The magnetization curve of a spin-½ Heisenberg strip with two sites, one pentagon and one hexagon per cell

Each cell n ∈ ℤ has spins aₙ and bₙ of length ½ (ħ = 1), and

H = H₀ − h Sᶻ_total, with H₀ = Σₙ [aₙ·aₙ₊₁ + aₙ·bₙ₊₁ + bₙ·aₙ₊₂].

Bound M, the ground state's Sᶻ per cell, for h ≥ 0.

Bounds on energies, M and h are rounded outwards (lower ones down, upper ones up). Widths come from the printed bounds.

Let e(h) be the ground-state energy per cell. At h = 2.25, the translates of

K = 0.32 a₁·a₂ + 0.36 a₂·a₃ + 0.32 a₃·a₄ + 0.96 a₁·b₂ + 0.04 a₂·b₃ + 0.04 b₁·a₃ + 0.96 b₂·a₄ − 0.78 aᶻ₁ − 0.345 aᶻ₂ − 0.345 aᶻ₃ − 0.78 aᶻ₄ − 0.02 bᶻ₁ − 2.21 bᶻ₂ − 0.02 bᶻ₃

add up to H. The lowest sectors of K begin at −1.738 for total Sᶻ = −½ (35 states), −1.778 for ½ (35), −1.785 for 3/2 (21) and −1.760 for 5/2 (7). So e(2.25) ≥ −1.785.

Below, L ≤ e comes in the same way from clusters of up to nine spins, with the best added operator that cancels between translates. These are separate certificates, which are not printed, and L(2.25) = −1.74 improves on the bound from K. A matrix-product state with ⟨H₀⟩ ≤ ε and magnetization m (both rounded safely) gives e ≤ U = ε − hm, rounded up. Reversing all spins shows that M ≥ 0 for h > 0. A ground state at h is a trial state at h′, so (h′ − h)M ≤ U(h) − L(h′), and the best h′ on each side gives the last column. A cluster certificate proves M = 1 for h > 3.121.

h | ε | m | U | L | proved M
0 | −0.9877 | 0 | −0.9877 | −1.083 | within ±0.24
0.25 | −0.9783 | 0.0664 | −0.9949 | −1.094 | 0 to 0.31
0.5 | −0.9527 | 0.1348 | −1.0201 | −1.124 | 0 to 0.37
0.75 | −0.9094 | 0.204 | −1.0624 | −1.167 | 0 to 0.43
1 | −0.8431 | 0.2796 | −1.1227 | −1.223 | 0.03 to 0.49
1.25 | −0.7303 | 0.3787 | −1.2036 | −1.296 | 0.10 to 0.54
1.5 | −0.5751 | 0.5 | −1.3251 | −1.385 | 0.21 to 0.56
1.75 | −0.5751 | 0.5 | −1.4501 | −1.492 | 0.30 to 0.58
2 | −0.4448 | 0.5657 | −1.5762 | −1.611 | 0.38 to 0.65
2.25 | −0.311 | 0.6289 | −1.726 | −1.74 | 0.46 to 0.70
2.5 | −0.1898 | 0.68 | −1.8898 | −1.899 | 0.59 to 0.75
2.75 | −0.0464 | 0.7345 | −2.0662 | −2.0763 | 0.66 to 0.84
3 | 0.3229 | 0.8611 | −2.2604 | −2.275 | 0.73 to 0.96
3.25 | 0.75 | 1 | −2.5 | −2.5 | 1

The trial states stay at m ≈ 1/2 (1/2 of saturation) from h = 1.5 to 1.75, but with U − L up to 0.0599 there, M is held only loosely. The trial state at h = 1.5 has, averaged over n, ⟨aᶻₙ⟩ = 0.088, ⟨bᶻₙ⟩ = 0.412, ⟨aₙ·aₙ₊₁⟩ = −0.315, ⟨aₙ·bₙ₊₁⟩ = −0.130 and ⟨bₙ·aₙ₊₂⟩ = −0.130.

At h = 1.75, the rows 1.25 and 2.25 give (−1.296 + 1.4501)/0.5 ≤ M ≤ (−1.4501 + 1.74)/0.5. That interval depends on the cluster (a run of sites in the order a₁, b₁, a₂, …) as follows. The row a₁…a₄ beats the −1.785 of K on the same cluster, because K has only simple weights and no other added operator.

best of up to three clusters of each length, by the sum of both L | L(1.25) | L(2.25) | M(1.75) | width, as a part of saturation | time
a₁…a₃ | −1.56 | −1.824 | 0 to 0.75 | 75% | 0.1 s
a₁…b₃ | −1.546 | −1.806 | 0 to 0.72 | 72% | 0.1 s
a₁…a₄ | −1.357 | −1.761 | 0.18 to 0.63 | 45% | 0.2 s
a₁…b₄ | −1.316 | −1.753 | 0.26 to 0.61 | 35% | 0.7 s
first table (up to 9 spins) | −1.296 | −1.74 | 0.30 to 0.58 | 28% | 5 s

The rounded table can't prove an exactly flat plateau, but it limits how wide one can be. A state of magnetization M has ⟨H₀⟩ ≥ L + hM for every row of the first table. To be a ground state it must lie at or below every trial energy, which is possible only between the fields listed here for chosen values of M.

M | ⟨H₀⟩ ≥ | lowest h | highest h
0 | −1.083 | 0 | (−0.9094 + 1.083)/0.204 ≤ 0.86
1/2 | −0.611 | (−0.611 + 0.8431)/(0.5 − 0.2796) ≥ 1.05 | (−0.311 + 0.611)/(0.6289 − 0.5) ≤ 2.33